Two-sided bounds on the π ionization energies of terephthalonitrile

Terephthalonitrile, C₈H₄N₂, has the SMILES N#Cc1ccc(C#N)cc1, whose order numbers its heavy atoms. It is held planar, with these (y, z) in Å and their images under y → −y and z → −z: N1 (0, 3.99), C2 (0, 2.83), C3 (0, 1.40), C4 (−1.22, 0.69). Hydrogens lie on the outer bisectors, with C–H = 1.09 Å. Ĥ is the Coulomb Hamiltonian of 8 of its 10 valence π electrons (58 electrons in all are frozen) in 9 orbitals: π₂² π₃² π₄² π₅² of Hartree–Fock (RHF) in 6-31G, and the 5 virtual π combinations closest to the STO-3G space. Its rounded integrals define a finite-basis problem, not the continuum one. Energies are in eV, with totals counted from E(RHF) = −413.994 Eh. The Fock levels are π₂ −14.61 (22% each on C2 and C7), π₃ −13.12 (22% each on N1 and N8), π₄ −10.69, π₅ −10.10 (24% each on C3 and C6), π₆ 2.68 (21% each on C3 and C6), π₇ 5.02, π₈ 7.16 (18% each on C2 and C7), π₉ 9.92 (22% each on C2 and C7) and π₁₀ 12.16 (16% each on C3 and C6). Percentages are uncertified weights of orbitals on atoms and, below, of vectors in excitations i → a of the RHF determinant (only the largest are listed).

ψ is the lowest of 1402 ¹Ag states (in D₂h). Bound the vertical ionization energies I₁ ≤ I₂ ≤ …, counted within each symmetry, to ²B₂g, ²B₁g and ²B₃u states of C₈H₄N₂⁺ in the same orbitals, with trial spaces of up to n + 1 holes and n particles (1h, 2h1p, …) and sharp floors under higher levels. Bounds are rounded outwards. Widths are taken from the printed bounds; other table entries, intermediate steps and diagnostics use unrounded values.

As exceptions, the intervals for I + ε and comparisons between bounds come from the printed numbers. In the tables, the Ritz value θ₁ is an upper bound, and so is rounded up.

A converged Temple bound fixes ψ's energy at −2.5530. Counted from there, Ritz values θ_j are upper bounds on I_j. Let W be the Gram matrix of their residuals, with W₁₁ = σ₁². Let β_m be level m + 1, rounded down after an untimed diagonalization and proved by a Cholesky factorization, so that I_(m+1) ≥ β_m. If θ_m < β_m, the eigenvalues of the m×m matrix θ_j δ_jk − W_jk/√((β_m − θ_j)(β_m − θ_k)) are lower bounds on I₁ to I_m (Lehmann; Temple for m = 1).

²B₂g has 1540 states, beginning with 89% π₅ hole, 80% π₂ hole, 27% π₅² → π₈ and 59% π₃ π₅ → π₆, and β₁ = 14.44, β₂ = 18.60 and β₃ = 19.05. The bare π₅ hole has θ = 10.096 + 2.553, and 17% of its variance is from 2h1p terms; its largest part is 11% π₂ π₃ π₅ → π₈ π₉. At 3h2p, θ₁ = 10.398, θ₂ = 14.705, W₁₁ = 6.235, W₂₂ = 8.277 and |W₁₂| = 0.7730. Temple gives I₁ ≥ 10.398 − 6.235/(14.44 − 10.398) ≈ 8.85. For m = 2 the diagonal is 10.398 − 6.235/8.202 = 9.64 and 14.705 − 8.277/3.895 = 12.58, and the coupling 0.7730/√(8.202×3.895) = 0.137, so I₁ ≥ 9.63 and I₂ ≥ 12.58.
space | size | ms | θ₁ | σ₁ | I₁ ≥ (m = 1) | I₁ ≥ (m = 2) | I₁ ≥ (m = 3) | I₂ without β₁
1h | 2 | 3 | 12.65 | 7.31 | −17.22 | −17.73 | – | [3.67, 17.16]
2h1p | 24 | 4 | 12.00 | 6.56 | −5.59 | −2.89 | – | [5.54, 16.35]
3h2p | 164 | 6 | 10.40 | 2.50 | 8.85 | 9.63 | – | [12.58, 14.71]
4h3p | 556 | 24 | 10.32 | 1.82 | 9.51 | 9.91 | 6.13 | [13.61, 14.54]
5h4p | 1090 | 130 | 10.249 | 0.410 | 10.208 | 10.228 | 10.229 | [14.375, 14.454]
6h5p | 1428 | 260 | 10.2471 | 0.228 | 10.2347 | 10.2408 | 10.2411 | [14.433, 14.449]
At 6h5p, m = 3 is 2.1 times as tight as Temple. At 4h3p, m = 3 is 5.2 times looser than Temple.

²B₁g has 1484 states, beginning with 88% π₄ hole, 44% π₃ π₄ → π₆, 53% π₃ π₄ → π₆ and 39% π₃ π₅ → π₇, and β₁ = 18.54, β₂ = 19.66 and β₃ = 20.63. The bare π₄ hole has θ = 10.690 + 2.553, and 13% of its variance is from 2h1p terms; its largest part is 11% π₂ π₃ π₄ → π₈ π₉. At 2h1p, Temple gives I₁ ≥ 12.640 − 6.682²/(18.54 − 12.640) ≈ 5.07.
space | size | ms | θ₁ | σ₁ | I₁ ≥ (m = 1) | I₁ ≥ (m = 2) | I₁ ≥ (m = 3)
1h | 1 | 2 | 13.25 | 7.30 | 3.18 | – | –
2h1p | 17 | 3 | 12.64 | 6.68 | 5.07 | – | –
3h2p | 150 | 5 | 10.96 | 2.49 | 10.13 | – | –
4h3p | 534 | 20 | 10.89 | 1.92 | 10.39 | 10.45 | 10.48
5h4p | 1055 | 120 | 10.805 | 0.392 | 10.784 | 10.786 | 10.788
6h5p | 1383 | 270 | 10.8029 | 0.251 | 10.7947 | 10.7957 | 10.7964
At 6h5p, m = 3 is 1.3 times as tight as Temple.

²B₃u has 1540 states, beginning with 79% π₃ hole, 61% π₅² → π₆, 55% π₄ π₅ → π₇ and 30% π₄² → π₆, and β₁ = 16.11, β₂ = 17.87 and β₃ = 18.71. The bare π₃ hole has θ = 13.122 + 2.553, and 16% of its variance is from 2h1p terms; its largest part is 9.6% π₃ π₄² → π₇². At 3h2p, Temple gives I₁ ≥ 13.063 − 2.944²/(16.11 − 13.063) ≈ 10.21.
space | size | ms | θ₁ | σ₁ | I₁ ≥ (m = 1) | I₁ ≥ (m = 2) | I₁ ≥ (m = 3)
1h | 1 | 2 | 15.68 | 7.24 | −105 | – | –
2h1p | 25 | 4 | 14.56 | 6.44 | −12.20 | – | –
3h2p | 162 | 6 | 13.07 | 2.94 | 10.21 | −27.85 | –
4h3p | 558 | 23 | 12.88 | 1.78 | 11.89 | 12.23 | 10.48
5h4p | 1087 | 130 | 12.813 | 0.534 | 12.726 | 12.755 | 12.764
6h5p | 1431 | 260 | 12.8089 | 0.219 | 12.7943 | 12.7994 | 12.8007
At 6h5p, m = 3 is 1.8 times as tight as Temple. At 3h2p, m = 2 is 14 times looser than Temple.

The best bounds, including those from β, compare with Koopmans' theorem (ε is the Fock level, as rounded) as follows, for the distinct tabulated levels enclosed to within 2 eV:
state | largest part | I | width/I | Koopmans' −ε | I + ε
1 ²B₂g | 89% π₅ hole | [10.2411, 10.2471] | 0.059% | 10.10 | [0.1411, 0.1471]
1 ²B₁g | 88% π₄ hole | [10.7964, 10.8029] | 0.060% | 10.69 | [0.1064, 0.1129]
1 ²B₃u | 79% π₃ hole | [12.8007, 12.8089] | 0.064% | 13.12 | [−0.3193, −0.3111]
2 ²B₂g | 80% π₂ hole | [14.44, 14.449] | 0.062% | 14.61 | [−0.170, −0.161]